Eight particles with a power-law potential in two dimensions: the lowest level of each permutation symmetry

Eight particles of equal mass move in the two-dimensional continuum at zero total momentum, with H = Σpᵢ²/2m + Σv(rᵢⱼ) over 28 pairs and v(r) = r⁴. Units are ħ = m = 1. Functions of their positions are sorted by Young diagrams, from the symmetric [8] to the antisymmetric [1,1,1,1,1,1,1,1]. Bound the bottom E of the spectrum for each diagram with at most four rows. Which orderings follow?

Bounds and ranges are rounded outwards (lower ends down, upper ends up). Gaps come from the printed numbers.

Pairs. At zero total momentum H is the sum over pairs of ap² + v with a = 2/8 (Hall–Post), so an even pair is above that operator's lowest even level, and an odd pair above its lowest odd one. These are at least 0.930 and 2.140. On average, even pairs outnumber odd ones by the diagram's content, Σ(column − row).
Stars. H is also half the sum, over each choice of a central particle, of the others moving independently around it in ap² + v with a = 1/7 (Lévy-Leblond). They must fill its levels as if each column of the diagram were one kind of fermion. Let Fₙ be the sum of the lowest n states; labels such as 1p count the levels within a partial wave. A column of length n then contributes [(8 − n)Fₙ + nFₙ₋₁]/2. The lowest states are at or above 0.640 (1s), 1.474 (1p ×2) and 2.439 (1d ×2).
diagram | content | even, odd pairs | pairs: E ≥
[8] | 28 | 28, 0 | 26.04
[7,1] | 20 | 24, 4 | 30.88
[6,2] | 14 | 21, 7 | 34.51
[6,1,1] | 12 | 20, 8 | 35.72
[5,3] | 10 | 19, 9 | 36.93
[5,2,1] | 7 | 17.5, 10.5 | 38.74
[5,1,1,1] | 4 | 16, 12 | 40.56
[4,4] | 8 | 18, 10 | 38.14
[4,3,1] | 4 | 16, 12 | 40.56
[4,2,2] | 2 | 15, 13 | 41.77
[4,2,1,1] | 0 | 14, 14 | 42.98
[3,3,2] | 0 | 14, 14 | 42.98
[3,3,1,1] | −2 | 13, 15 | 44.19
[3,2,2,1] | −4 | 12, 16 | 45.40
[2,2,2,2] | −8 | 10, 18 | 47.82
Stars beat pairs for none of these; for [2,2,2,2] they give 4 F₄ + 4 F₃ ≥ 38.46.

Upper bounds come from one determinant for each column, a product that has exactly that symmetry because the columns fill nested sets of oscillator orbitals, the lowest being exp(−r²/2s), filled in the order x, y, xx, xy, …. With Q quanta, their internal kinetic energy is (Q + 7)/2s, and their potential energy is a sum of Talmi integrals Iₖ, the means of v in the densities r²ᵏ exp(−r²/2s). As v is convex in r², any tangent α + λr² lies below it, and that solvable problem bounds E from the same side (envelope theory). The gap to the best lower bound is relative to the trial state's kinetic energy.
diagram | Q | ⟨V⟩ | s | E ≤ | envelope: E ≥ | gap
[8] | 0 | 28I₀ | 0.198 | 26.46 | 20.99 | 2.4%
[7,1] | 1 | 24I₀ + 4I₁ | 0.191 | 31.45 | 25.09 | 2.7%
[6,2] | 2 | (83/4)I₀ + (13/2)I₁ + (3/4)I₂ | 0.185 | 36.58 | 29.35 | 8.5%
[6,1,1] | 2 | 20I₀ + 8I₁ | 0.186 | 36.38 | 29.35 | 2.7%
[5,3] | 3 | (73/4)I₀ + (15/2)I₁ + (9/4)I₂ | 0.179 | 41.84 | 33.78 | 18%
[5,2,1] | 3 | 17I₀ + 10I₁ + I₂ | 0.181 | 41.52 | 33.78 | 10%
[5,1,1,1] | 4 | (31/2)I₀ + (45/4)I₁ − I₂ + (9/4)I₃ | 0.174 | 47.54 | 38.36 | 22%
[4,4] | 4 | (33/2)I₀ + 7I₁ + (9/2)I₂ | 0.175 | 47.24 | 38.36 | 28%
[4,3,1] | 4 | (59/4)I₀ + (21/2)I₁ + (11/4)I₂ | 0.176 | 46.80 | 38.36 | 20%
[4,2,2] | 4 | 14I₀ + 12I₁ + 2I₂ | 0.177 | 46.62 | 38.36 | 16%
[4,2,1,1] | 5 | (209/16)I₀ + (209/16)I₁ − (21/16)I₂ + (51/16)I₃ | 0.17 | 52.93 | 43.08 | 28%
[3,3,2] | 5 | 12I₀ + 12I₁ + 4I₂ | 0.173 | 51.93 | 43.08 | 26%
[3,3,1,1] | 6 | (91/8)I₀ + (107/8)I₁ − (7/8)I₂ + (33/8)I₃ | 0.167 | 58.45 | 47.93 | 27%
[3,2,2,1] | 6 | (83/8)I₀ + (117/8)I₁ − (3/8)I₂ + (27/8)I₃ | 0.168 | 58.06 | 47.93 | 26%
[2,2,2,2] | 8 | (489/64)I₀ + (255/16)I₁ − (37/32)I₂ + (63/16)I₃ + (105/64)I₄ | 0.161 | 69.92 | 58.01 | 26%

What follows. The bounds order 74 of the 105 pairs of diagrams, through chains of these steps: [8] is below [7,1]; [7,1] is below [6,2] and [6,1,1]; [6,2] and [6,1,1] are below [5,3], [5,2,1], [5,1,1,1], [4,4] and [4,3,1]; [5,3] is below [4,2,1,1], [3,3,2], [3,3,1,1] and [3,2,2,1]; [5,2,1] is below [4,2,2], [4,2,1,1] and [3,3,2]; [5,1,1,1], [4,4], [4,3,1] and [4,2,2] are below [3,3,1,1], [3,2,2,1] and [2,2,2,2]; and more. Among them are [6,1,1] < [5,3] and [6,1,1] < [4,4], where neither diagram comes from the other by moving boxes downwards. The step from [8] to [7,1] costs between 4.42 and 5.41.